Randomly cut springs in a harmonic body-centred cubic lattice: the zero-point energy

Atoms of mass 1 on the infinite body-centred cubic lattice have one displacement x each. A site has 8 neighbours. A bond costs ½K(x_i − x_j)², with K = 1, and each site has a tether ½x². Independently, with probability 1/2, each bond is removed.
Bound the quantum ground-state energy per atom, e, with ħ = 1.

Bounds and ranges, including those in percent, are rounded outwards (lower ends down, upper ends up). Gaps and other percentages come from the printed bounds.

Let ξ = 1 or 0 be the factor on a bond's stiffness, so that ξ_k = ⟨ξᵏ⟩ = 1/2 for every k ≥ 1. With D the force-constant matrix in mass-weighted coordinates, e = ½ tr √D per atom. This is 1.478806 to 1.478807 if every ξ = 1, and 0.499999 to 0.500001 if every ξ = 0. It is jointly concave in the ξ's and, as a trace norm, jointly convex in their square roots. By Jensen's inequality, the uniform crystal with ξ = 1/2 gives e ≤ 1.106, and that with ξ = 1/4 = ⟨√ξ⟩² gives e ≥ 0.859. Raising one ξ lowers D^(−1/2), and with it the slope of e in any other, so e is also concave in the probability. Two pure domains thus give e ≥ 1/2 × 1.478806 + 1/2 × 0.499999 ≥ 0.989.

At most μ₀ = 1 mode per atom can have ω > 0. The moments μ_k = tr Dᵏ per atom are sums over closed walks on the springs. Staying on one has the weight K(1/m_i + 1/m_j), and stepping to another at the same atom ±K/m (a tether is a spring with one end fixed). Using one bond j times brings a factor ξ_j:
μ₁ = 1 + 8ξ₁ = 5
μ₂ = 1 + 16ξ₁ + 16ξ₂ + 56ξ₁² = 31
μ₃ = 1 + 24ξ₁ + 48ξ₂ + 168ξ₁² + 32ξ₃ + 336ξ₁ξ₂ + 336ξ₁³ = 221
μ₄ = 1 + 32ξ₁ + 96ξ₂ + 336ξ₁² + 128ξ₃ + 1344ξ₁ξ₂ + 1344ξ₁³ + 64ξ₄ + 896ξ₁ξ₃ + 504ξ₂² + 4144ξ₁²ξ₂ + 1776ξ₁⁴ = 1728

Now 2e sums ω over the modes, and μ_k sums ω²ᵏ. By Hölder's inequality, e ≤ ½√(μ₀μ₁) ≤ 1.1181 and e ≥ ½√(μ₁³/μ₂) ≥ 1.0040. Polynomials that are nonnegative for ω ≥ 0 and have no odd power beyond ω, summed over the modes, do better:
(ω − 2)²(ω − 3)²(ω² + 10ω + 31) = ω⁶ − 32ω⁴ + 583ω² − 1500ω + 1116 ≥ 0, so 3000e ≤ 1116μ₀ + 583μ₁ − 32μ₂ + μ₃, or e ≤ 1.0867.
ω(ω − 2)²(ω − 3)²(31ω³ + 310ω² + 1111ω + 1500) = 31ω⁸ − 842ω⁶ + 8623ω⁴ − 50004ω² + 54000ω ≥ 0, so 108000e ≥ 50004μ₁ − 8623μ₂ + 842μ₃ − 31μ₄, or e ≥ 1.0668.

Such polynomials with n double roots need the moments up to μ_2n, and the best roots are Gauss nodes. The moments are exact, from an expansion in the fluctuations of ξ with the listed number of terms.
n | μ_2n/μ_(2n−1) | terms | e ≥ | e ≤ | gap/upper bound | seconds from n − 1 to n
2 | 7.82 | 471 | 1.0672 | 1.0854 | 1.7% | 0.006
3 | 8.76 | 8127 | 1.0788 | 1.0827 | 0.36% | 0.04
4 | 9.38 | 136135 | 1.08137 | 1.08231 | 0.087% | 0.6
5 | 9.81 | 2242047 | 1.081983 | 1.082234 | 0.023% | 18
In all, 1.081983 ≤ e ≤ 1.082234.

The random mixture lies 9.35% to 9.39% above two pure domains. At other probabilities, with n = 4:
probability | μ₁ | μ₂ | e ≥ | e ≤ | excess over domains
0.1 | 8.2 | 75.16 | 1.40750 | 1.40813 | 1.92% to 1.98%
0.25 | 7 | 56.5 | 1.29438 | 1.29504 | 4.88% to 4.94%
0.75 | 3 | 12.5 | 0.82363 | 0.82499 | 10.5% to 10.8%
0.9 | 1.8 | 4.76 | 0.63916 | 0.63958 | 6.90% to 6.98%